Local energies for the transverse-field Ising model on a graph of five sites and six bonds

The bonds ⟨ij⟩ are 1–2, 1–3, 2–3, 2–4, 3–4, 4–5. With Pauli matrices, H = Σ J ZᵢZⱼ − Σ h Xᵢ. Enclose the lowest eigenvalue E₀ for
  (a) J = 1; h = 2
  (b) J = −1 on 1–2, 1–3 and −3 elsewhere; h = 1 on site 4 and 4 elsewhere

Bounds are rounded outwards (lower ones down, upper ones up). Percentages come from the rounded numbers as printed.

(a) No off-diagonal element is positive, so by Perron–Frobenius some ground state is nonnegative and has every symmetry. Up to the site permutation (2 3), and flipping all spins, the amplitudes (with their weights) are ψ₁ on ↑↑↑↑↑ (2), ψ₂ on ↓↑↑↑↑ (2), ψ₃ on ↑↓↑↑↑ (4), ψ₄ on ↑↑↑↓↑ (2), ψ₅ on ↑↑↑↑↓ (2), ψ₆ on ↓↓↑↑↑ (4), ψ₇ on ↓↑↑↓↑ (2), ψ₈ on ↓↑↑↑↓ (2), ψ₉ on ↑↓↓↑↑ (2), ψ₁₀ on ↑↓↑↓↑ (4), ψ₁₁ on ↑↓↑↑↓ (4), ψ₁₂ on ↑↑↑↓↓ (2). The weight w counts the configurations that share an amplitude. H is symmetric for the squared norm Σ wψ², and ⟨H⟩ = Σ wψ(Hψ)/Σ wψ². On the amplitudes, H acts as
  (Hψ)₁ = 6ψ₁ − 2ψ₂ − 4ψ₃ − 2ψ₄ − 2ψ₅
  (Hψ)₂ = −2ψ₁ + 2ψ₂ − 4ψ₆ − 2ψ₇ − 2ψ₈
  (Hψ)₃ = −2ψ₁ − 2ψ₆ − 2ψ₉ − 2ψ₁₀ − 2ψ₁₁
  (Hψ)₄ = −2ψ₁ − 2ψ₇ − 4ψ₁₀ − 2ψ₁₂
  (Hψ)₅ = −2ψ₁ + 4ψ₅ − 2ψ₈ − 4ψ₁₁ − 2ψ₁₂
  (Hψ)₆ = −2ψ₂ − 2ψ₃ − 2ψ₁₀ − 2ψ₁₁ − 2ψ₁₂
  (Hψ)₇ = −2ψ₂ − 2ψ₄ − 4ψ₇ − 2ψ₉ − 4ψ₁₁
  (Hψ)₈ = −2ψ₂ − 2ψ₅ − 2ψ₉ − 4ψ₁₀
  (Hψ)₉ = −4ψ₃ − 2ψ₇ − 2ψ₈ − 2ψ₉ − 2ψ₁₂
  (Hψ)₁₀ = −2ψ₃ − 2ψ₄ − 2ψ₆ − 2ψ₈ − 2ψ₁₀ − 2ψ₁₁
  (Hψ)₁₁ = −2ψ₃ − 2ψ₅ − 2ψ₆ − 2ψ₇ − 2ψ₁₀ − 2ψ₁₁
  (Hψ)₁₂ = −2ψ₄ − 2ψ₅ − 4ψ₆ − 2ψ₉ + 2ψ₁₂
The row sums are −4, −8, −10, −10, −6, −10, −14, −10, −12, −12, −12, −8, so E₀ ≥ −14 (Gershgorin).

For any positive ψ, the lowest level is a weighted average of the entry-by-entry ratios Hψ/ψ, as the overlap of ψ with that nonnegative ground state shows. So the least ratio is a lower bound (Barta), while ⟨H⟩ is an upper bound. ψ = (2, 3, 3, 4, 3, 3, 6, 4, 4, 4, 4, 3) gives Hψ = (−20, −30, −34, −38, −22, −34, −62, −36, −46, −44, −46, −28), with ratios of about −10, −10, −11.33, −9.5, −7.33, −11.33, −10.33, −9, −11.5, −11, −11.5, −9.33. The least gives E₀ ≥ −23/2 = −11.5, and ⟨H⟩ = (−80 − 180 − 408 − 304 − 132 − 408 − 744 − 288 − 368 − 704 − 736 − 168)/(8 + 18 + 36 + 32 + 18 + 36 + 72 + 32 + 32 + 64 + 64 + 18) = −452/43 ≤ −10.5116.

ψ = (4, 6, 7, 8, 5, 7, 12, 7, 9, 9, 9, 6) gives Hψ = (−42, −62, −76, −80, −50, −74, −130, −76, −96, −94, −98, −60), with ratios of about −10.5, −10.33, −10.86, −10, −10, −10.57, −10.83, −10.86, −10.67, −10.44, −10.89, −10. The least gives E₀ ≥ −98/9 ≥ −10.8889, and ⟨H⟩ = (−336 − 744 − 2128 − 1280 − 500 − 2072 − 3120 − 1064 − 1728 − 3384 − 3528 − 720)/(32 + 72 + 196 + 128 + 50 + 196 + 288 + 98 + 162 + 324 + 324 + 72) ≤ −10.6096.

Hence −10.8889 ≤ E₀ ≤ −10.6096, a gap of 4.2% of the trial energy's depth below the best unsymmetrized configuration (at −4). Numerically (uncertified) E₀ ≈ −10.6191, so the lower bound has 97% of the slack.

(b) Now
  (Hψ)₁ = −14ψ₁ − 4ψ₂ − 8ψ₃ − ψ₄ − 4ψ₅
  (Hψ)₂ = −4ψ₁ − 10ψ₂ − 8ψ₆ − ψ₇ − 4ψ₈
  (Hψ)₃ = −4ψ₁ − 4ψ₆ − 4ψ₉ − ψ₁₀ − 4ψ₁₁
  (Hψ)₄ = −ψ₁ + 4ψ₄ − 4ψ₇ − 8ψ₁₀ − 4ψ₁₂
  (Hψ)₅ = −4ψ₁ − 8ψ₅ − 4ψ₈ − 8ψ₁₁ − ψ₁₂
  (Hψ)₆ = −4ψ₂ − 4ψ₃ − 4ψ₁₀ − ψ₁₁ − 4ψ₁₂
  (Hψ)₇ = −ψ₂ − 4ψ₄ + 8ψ₇ − 4ψ₉ − 8ψ₁₁
  (Hψ)₈ = −4ψ₂ − 4ψ₅ − 4ψ₈ − ψ₉ − 8ψ₁₀
  (Hψ)₉ = −8ψ₃ − 4ψ₇ − ψ₈ + 2ψ₉ − 4ψ₁₂
  (Hψ)₁₀ = −ψ₃ − 4ψ₄ − 4ψ₆ − 4ψ₈ + 6ψ₁₀ − 4ψ₁₁
  (Hψ)₁₁ = −4ψ₃ − 4ψ₅ − ψ₆ − 4ψ₇ − 4ψ₁₀ + 6ψ₁₁
  (Hψ)₁₂ = −4ψ₄ − ψ₅ − 8ψ₆ − 4ψ₉ − 2ψ₁₂
The row sums are −31, −27, −17, −13, −25, −17, −9, −21, −15, −11, −11, −19, so E₀ ≥ −31.

ψ = (6, 4, 3, 2, 4, 2, 2, 3, 2, 2, 2, 2) gives Hψ = (−142, −94, −50, −30, −86, −46, −20, −62, −39, −27, −34, −40), with ratios of about −23.67, −23.5, −16.67, −15, −21.5, −23, −10, −20.67, −19.5, −13.5, −17, −20. The least gives E₀ ≥ −71/3 ≥ −23.6667, and ⟨H⟩ = (−1704 − 752 − 600 − 120 − 688 − 368 − 80 − 372 − 156 − 216 − 272 − 160)/(72 + 32 + 36 + 8 + 32 + 16 + 8 + 18 + 8 + 16 + 16 + 8) = −2744/135 ≤ −20.3259.

ψ = (19, 13, 6, 3, 11, 5, 3, 7, 4, 3, 4, 4) gives Hψ = (−413, −277, −131, −59, −228, −108, −49, −152, −75, −64, −73, −87), with ratios of about −21.74, −21.31, −21.83, −19.67, −20.73, −21.6, −16.33, −21.71, −18.75, −21.33, −18.25, −21.75. The least gives E₀ ≥ −131/6 ≥ −21.8334, and ⟨H⟩ = (−15694 − 7202 − 3144 − 354 − 5016 − 2160 − 294 − 2128 − 600 − 768 − 1168 − 696)/(722 + 338 + 144 + 18 + 242 + 100 + 18 + 98 + 32 + 36 + 64 + 32) = −9806/461 ≤ −21.2711.

Hence −21.8334 ≤ E₀ ≤ −21.2711, a gap of 7.7% of the trial energy's depth below the best unsymmetrized configuration (at −14). Numerically E₀ ≈ −21.3230, so the lower bound has 91% of the slack.